Quantum Max Cut on a graph with 7 vertices and 12 edges

On 7 qubits, hᵢⱼ = (1 − SWAPᵢⱼ)/2 projects on a singlet. Bound the top eigenvalue λ of Σ hᵢⱼ over the 12 edges 1–2, 2–3, 3–4, 3–5, 3–6, 3–7, 4–5, 4–6, 4–7, 5–6, 5–7, 6–7.

Bounds are rounded outwards (lower ones down, upper ones up). Percentages come from the printed bounds, and the share of λ that the matching achieves is rounded down.

Any state's score bounds λ from below. A maximum cut, {1,3,6,7} | {2,4,5}, misses 3–6, 3–7, 4–5, 6–7, and scores 8/2 as a product state. Singlets on the matching 2–3, 4–6, 5–7 leave 1/4 on the other edges, and score 3 + 9/4 = 5.25.

From above, a star of d edges has Σh ≤ (d+1)/2, so the positive parts of 2⟨h⟩ − 1 form a fractional matching. Its dual, yᵢ + yⱼ ≥ 1 with y = 1 on {2} and 1/2 on {3…7} (0 elsewhere), gives λ ≤ (12 + 3.5)/2 = 7.75.

Squares of Hermitian operators are nonnegative, and expand by h² = h and {hᵢⱼ, hᵢₖ} = (hᵢⱼ + hᵢₖ − hⱼₖ)/2. Images are under the 24 symmetries generated by (6 7), (4 5) and (5 6).
  (7 − 5h₁₂ − 4h₂₃)² = 49 − 35h₁₂ − 30h₂₃ − 10h₁₃, weight 3
  (4 − h₂₃ − 2(h₃₄ + h₃₅ + h₃₆ + h₃₇))² = 16 − 3h₂₃ − 5(h₃₄ + h₃₅ + h₃₆ + h₃₇) − (h₂₄ + h₂₅ + h₂₆ + h₂₇) − 2(h₄₅ + h₄₆ + h₄₇ + h₅₆ + h₅₇ + h₆₇), weight 5
  (7 − 4(h₃₄ + h₄₅ + h₄₆ + h₄₇))² = 49 − 16(h₃₄ + h₄₅ + h₄₆ + h₄₇) − 8(h₃₅ + h₃₆ + h₃₇ + h₅₆ + h₅₇ + h₆₇), weight 2, 4 images
The weighted sum is ≥ 0, with constant 3×49 + 5×16 + 4×2×49 = 619. Dropping non-edges, each coefficient of −h should reach 105:
  1–2: 3×35 = 105
  2–3: 3×30 + 5×3 = 105
  3–4, 3–5, 3–6, 3–7: 5×5 + 2×16 + 3×2×8 = 105
  4–5, 4–6, 4–7, 5–6, 5–7, 6–7: 5×2 + 2×2×16 + 2×2×8 = 106
So λ ≤ 619/105 < 5.8953.

Diagonalization certifies 5.49999 ≤ λ ≤ 5.50001. Measured from the lower end, the stars are 41% off and these squares 7.2%. At level k of a hierarchy, a semidefinite program finds the best sum of squares of degree-k polynomials in Paulis or swaps:
  Pauli level 1 (7 moments): λ ≤ 6.3751, 16% off
  swap level 1 (20 moments): λ ≤ 5.7411, 4.4% off
  Pauli level 2 (20 moments): λ ≤ 5.7411, 4.4% off
  swap level 2 (30 moments, 0.1 s): λ ≤ 5.50001, <0.001% off

Uncertified ⟨h⟩ at swap level 1 (in brackets, one of several top eigenstates, symmetrized), for one edge of each symmetry class: 0.93 (0.75) on 1–2, 0.50 (0.75) on 2–3, 0.42 (0.25) on 3–4, 0.44 (0.50) on 4–5. The relaxation puts 7.875 on the 21 pairs within {1…7}, where a total spin ≥ 1/2 allows (7 − 1)(7 + 3)/8 = 7.5. That constraint alone gives 5.5762, closing 68% of the gap. Summed before rounding, the relaxation puts 4.308 on 3–4, 3–5, 3–6, 3–7, 4–5, 4–6, 4–7, 5–6, 5–7, 6–7, whose top eigenvalue is ≈ 4.000. That constraint alone gives 5.50001, closing over 99% of the gap.

Total spin 7/2 scores 0. For each lower total spin S, the top eigenvalue, and its bound from swap level 1 with ⟨hS²⟩ = S(S+1)⟨h⟩ imposed:
  S = 5/2, irrep [6,1], dimension 7 − 1 = 6: x/2 ≈ 3.026, where x³ − 9x² + 19x − 7 = 0; bound 3.026
  S = 3/2, irrep [5,2], dimension 21 − 7 = 14: x/2 ≈ 4.585, where x³ − 22x² + 158x − 370 = 0; bound 4.654
  S = 1/2, irrep [4,3], dimension 35 − 21 = 14: 5.5; bound 5.576
Only S = 1/2 has a bound reaching λ.

By the printed squares alone, the matching achieves 5.25/5.8953 ≥ 89.0% of λ.